Boundary terms in a cluster bound for the Hubbard model on a chain with four-rings, 7-rings and four sites per cell at n = 1/4

Spin-½ electrons move on an infinite one-dimensional lattice with sites A, B, C and D in each cell. Each cell's bonds, with the far end's cell offset in brackets, are of four types:
  α: A–B
  β: A–C, B–D
  γ: B–C(1), D–A(1)
  δ: C–D(1)
Each site has three bonds.

  H = −Σ_bonds t T_ij + Σ_sites U d_i,

with T_ij = Σ_σ (c†_iσ c_jσ + h.c.), n_i = n_i↑ + n_i↓ and d_i = n_i↑ n_i↓. Here t = 1 and U = 2. There are n = 1/4 electrons per site, or 1 per cell, and e is the ground-state energy per site.

Take the cluster B0 D0 A1 B1 C1 D2, with sites numbered 1 to 6 in that order. Sites are named by position, so B1 is site B of cell 1. Which equalities between the means of equivalent operators raise its lower bound on e most, starting from equal weights?

Bounds are rounded outwards (lower ones down, upper ones up). Gaps and percentages come from the printed numbers.

Averaging a ground state over the lattice's symmetries keeps its energy and gives equivalent terms equal means. The equivalent sites are A ~ B and C ~ D. So if a cluster operator h has the same total coefficient, for each type of term, as one cell of H − μ Σ n_i, then 4e − μ = ⟨h⟩, which is at least the lowest level λ of h over all sectors of particle number and Sᶻ. Each bound has its own best μ, and a cluster's means refer to a mixture of the lowest states of h with the right density. The cluster has the bonds α 34, β 12 35, γ 15 23, δ 56. Equal weights give
  h = −(T_12 + T_15 + T_23 + T_34 + T_35 + T_56) + (4/3)(d_1 + d_2 + d_3 + d_4 + d_5 + d_6) − μ[(2/3)(n_1 + n_2 + n_3 + n_4 + n_5 + n_6)],
and e ≥ −0.8136 at μ ≈ −3.02. The largest sector has 400 states. Some of the means that should agree are (uncertified)
  d_1 0.010, d_3 0.024, d_4 0.001;
  d_2 0.010, d_5 0.024, d_6 0.001;
  T_12 0.530, T_35 0.784;
  n_1 0.267, n_3 0.396, n_4 0.088;
  n_2 0.267, n_5 0.396, n_6 0.088.

Upper bounds come from trial states. Uncorrelated sites, filled at random so as to minimize just the on-site terms, have energy 0. A Hartree–Fock state (local spins up to 0.04, a net spin of 0.03 per site) gives e ≤ −0.6204. Matrix-product states of bond dimension 16, 40 and 100 give e ≤ −0.6162, −0.6240 and −0.6271. A gap is the distance from a lower bound to −0.6271, relative to the energy 0.6271 gained over the uncorrelated sites.

If operators F and G are equivalent in the lattice, a multiple of F − G may be added to h, and the best one forces ⟨F⟩ = ⟨G⟩. We write X_ij = Σ_σ (c†_iσ c_jσ + h.c.) n_i,−σ and Y_ij = Σ_σ (c†_iσ c_jσ + h.c.)(n_i,−σ − n_j,−σ)². For the five types of operator whose means disagree most, among simple ones on up to three orbitals, imposing just the most violated relation gives
  n_5 − n_6, with mean 0.308: e ≥ −0.7682;
  n_3 − n_4, with mean 0.308: e ≥ −0.7682;
  T_35 − T_12, with mean 0.254: e ≥ −0.8060;
  Y_35 − Y_12, with mean 0.141: e ≥ −0.8086;
  X_35 − X_12, with mean 0.071: e ≥ −0.8101.
Each step below makes such trials and keeps the best, reoptimizing all coefficients. An arrow is a translation, and ~ another symmetry.
step | F | G | their sites | ⟨F⟩, ⟨G⟩ before | both after | lower bound | its rise as a share of the starting gap
1 | n_5 | n_6 | C1 ~ D2 | 0.396, 0.088 | 0.256 | −0.7682 | 24%
2 | n_3 | n_4 | A1 ~ B1 | 0.379, 0.093 | 0.251 | −0.7300 | 20%
3 | X_34 | X_43 | A1 B1 ~ B1 A1 | 0.043, 0.030 | 0.040 | −0.7294 | 0.3%
4 | X_56 | X_65 | C1 D2 ~ D2 C1 | 0.044, 0.030 | 0.041 | −0.7289 | 0.3%
5 | n_3 T_15 | n_1 T_23 | A1 B0 C1 ~ B0 D0 A1 | 0.061, 0.056 | 0.059 | −0.7288 | 0.1%
6 | T_12 | T_35 | B0 D0 ~ A1 C1 | 0.506, 0.491 | 0.496 | −0.7288 | 0%

Steps 3, 4 and 5 bring in operators that h did not contain. Rounded to three decimals, the final certificate, at μ = −2.739, adds to h
  0.929(n_5 − n_6) + 0.929(n_3 − n_4) + 0.307(X_34 − X_43) + 0.307(X_56 − X_65) + 0.197(n_3 T_15 − n_1 T_23) + 0.025(T_12 − T_35).
With 0, 1, 2, … electrons the lowest levels are about 0.00, −0.176, −0.176, 0.47, 1.36, 2.64, 4.13, 7.08, 10.32, 14.14, 18.14, 23.91, 29.91. The proved minimum gives e ≥ [−0.1759 − 2.739]/4 ≥ −0.7288.

Optimizing the weights of H's terms imposes 10 relations and gives −0.7287. Whole families, with S_i the spin at i, P_ij = c†_i↑ c†_i↓ c_j↓ c_j↑ + h.c., S_ij = ½ c†_i σ c_j + h.c. (σ being the Pauli matrices) and R_kij = c†_k↑ c†_k↓ (c_i↓ c_j↑ + c_j↓ c_i↑) + h.c., add next to nothing to that. The trials were of n_i n_j, S_i·S_j, X_ij, Y_ij, n_k T_ij, S_k·S_ij, R_kij, P_ij, n_i d_j, d_i d_j, d_k T_ij, n_k n_i n_j, n_k S_i·S_j and d_k S_i·S_j, alone and in combination.

The gap 0.1016 of the best bound splits among the terms of H by the difference of their uncertified means:
term | coefficient per site | mean in the bound | in the best trial state | part of the gap
d_i on A and B | 1 | 0.008 | 0.007 | −0.001
d_i on C and D | 1 | 0.0081 | 0.0084 | 0.0003
T_ij on α bonds | −0.25 | 0.497 | 0.336 | 0.040
T_ij on β bonds | −0.5 | 0.496 | 0.475 | 0.011
T_ij on γ bonds | −0.5 | 0.497 | 0.438 | 0.030
T_ij on δ bonds | −0.25 | 0.497 | 0.409 | 0.022

Result: −0.7287 ≤ e ≤ −0.6271, a gap of 16%. The lower bound comes from optimizing the weights of H's terms, by a separate certificate that is not shown. The best mean-field energy found, −0.6204, is too high by 0.0067 to 0.1083.